The Hartree–Fock weight in NaSe, from energy moments

NaSe has a bond of 2.61 Å, with z pointing from Na to Se. Ĥ is the Coulomb Hamiltonian of 7 electrons (38 more are frozen) in 9 orbitals: 10σ² 11σ² 5π³ of Hartree–Fock (ROHF) in cc-pVTZ, and the 5 virtual combinations with the largest summed exchange integrals with them. Its rounded integrals define a finite-basis problem, not the continuum one. Energies are in mEh, with totals counted from E(ROHF) = −2561.777 Eh. The spin-averaged Fock levels are 10σ −748 (90% on Se), 11σ −291 (93% on Se), 5π −273/−128, 6π 961/970, 12σ 962 and 2δ 998/999. Percentages are uncertified weights of orbitals on atoms and, below, of vectors in excitations i → a of the ROHF determinant (only the largest are listed).

ψ is the lowest of 1512 ²B₂ states (in C₂v), with energy E₀. Bound w = |⟨Φ|ψ⟩|², for the ROHF determinant Φ, from its Lanczos coefficients a_k (diagonal) and b_k, which encode its energy moments, and a sharp floor under the second level. Bounds are rounded outwards. Widths are taken from the printed bounds; other table entries, intermediate steps and diagnostics use unrounded values.

As exceptions, (V/D)², the share of the variance and the share of the slack come from the printed numbers.

The second ²B₂ level (80% 5π → 6π), rounded down, is β = 770. A verified Cholesky factorization of Ĥ − β plus a rank-one term proves that only ψ lies below it (this step needs the whole matrix, and is not timed below). So w is Φ's whole weight below 770. These are the heaviest excitations in ψ, each with the norm V and mean energy D of its part of ĤΦ, and the first-order weight (V/D)² (all uncertified):
excitation | coupling V | energy D | (V/D)² | weight in ψ
10σ → 2δ | 120 | 1493 | 0.0065 | 0.0055
11σ 5π → 6π 2δ | 149 | 2006 | 0.0055 | 0.0042
11σ 5π → 6π 12σ | 145 | 2025 | 0.0051 | 0.0038
5π² → 2δ² | 132 | 2010 | 0.0043 | 0.0032
10σ 11σ → 5π 6π | 82 | 1425 | 0.0033 | 0.0026

Their V² make up 65% of the variance, b₁² = 354.77². With a₁ = 0, Cantelli's inequality gives w ≥ 770²/(770² + 354.77²) ≈ 0.824. Next, a₂ = 2170.39, so the Ritz values are 1085.195 ∓ √(1085.195² + 354.77²) = −56.52 and 2226.91. As E₀ is below the first, averaging (Ĥ − 2226.91)² in Φ gives w ≤ (354.77² + 2226.91²)/2283.43² ≈ 0.976 (Gauss). For the other side, the pivots of the Lanczos matrix minus β start from d₁ = −770, with d₂ = 2170.39 − 770 + 354.77²/770 = 1563.8. Closing the chain with a* = β + b₂²/d₂ = 770 + 559.78²/1563.8 = 970.4 makes β an eigenvalue, with the levels −65.1, 770 and 2435.9 (Gauss–Radau) and the lowest eigenvector (1, −0.1835, 0.0992). No spectrum with these moments has less weight below β (Chebyshev–Markov–Stieltjes), so w ≥ 1/(1 + 0.1835² + 0.0992²) ≈ 0.958.

Repeating this for 6 steps (10 ms to find a_k and b_k), the lowest levels also enclose E₀ (Lehmann, Ritz). The last column uses the uncertified w = 0.97128:
k | a_k | b_k | d_k | a* | E₀ ≥ | E₀ ≤ | w ≥ | w ≤ | width/(1 − w)
1 | 0 | 355 | −770 | 607 | −163.5 | 0 | 0.824 | 1 | 6.1
2 | 2170 | 560 | 1564 | 970 | −65.2 | −56.5 | 0.958 | 0.976 | 0.63
3 | 3253 | 1240 | 2282 | 1444 | −60.2 | −58.9 | 0.9693 | 0.9724 | 0.11
4 | 3048 | 1251 | 1604 | 1746 | −59.64 | −59.40 | 0.97076 | 0.97151 | 0.026
5 | 4386 | 1454 | 2640 | 1571 | −59.515 | −59.479 | 0.97117 | 0.97133 | 0.0056
6 | 4483 | 1482 | 2912 | 1525 | −59.4938 | −59.4886 | 0.971267 | 0.971292 | 0.00087

At k = 3, 64% of the slack is in the lower bound, whose spectrum puts 0.0060 at 770. The true second level has 5.1×10⁻⁷, and the heaviest excited levels have 0.0029 at 1266 (44% 10σ → 2δ), 0.0042 at 1466 (54% 10σ → 2δ) and 0.014 at 2176 (38% 11σ 5π → 6π 2δ), uncertified. Lowering β to 355 or 106 would leave w ≥ 0.9633 or 0.929. Knowing E₀ = −59.49 would give Eckart's w ≥ 770/829.49 ≈ 0.928, and Gordon's w ≤ 1/(1 + (59.49/354.77)²) ≈ 0.973, and then [0.9692, 0.9716] at k = 2, [0.97097, 0.97132] at k = 3 and [0.971227, 0.971289] at k = 4.

Varying Na–Se, with new orbitals each time:
Na–Se | b₁ | a₂ | b₂ | β | w ≥ (Cantelli) | w at k = 2 | w later | heaviest excitation
2.30 Å | 358 | 2185 | 564 | 774 | 0.823 | [0.958, 0.976] | [0.9692, 0.9723] at k = 3 | 0.58% 10σ → 2δ
2.61 Å | 355 | 2170 | 560 | 770 | 0.824 | [0.958, 0.976] | [0.9693, 0.9724] at k = 3 | 0.55% 10σ → 2δ
3.10 Å | 351 | 2161 | 557 | 769 | 0.827 | [0.958, 0.976] | [0.9696, 0.9727] at k = 3 | 0.56% 10σ → 2δ
3.50 Å | 349 | 2160 | 556 | 771 | 0.829 | [0.959, 0.976] | [0.9699, 0.9730] at k = 3 | 0.57% 10σ → 2δ
4.20 Å | 347 | 2163 | 556 | 777 | 0.833 | [0.959, 0.977] | [0.9703, 0.9733] at k = 3 | 0.58% 10σ → 2δ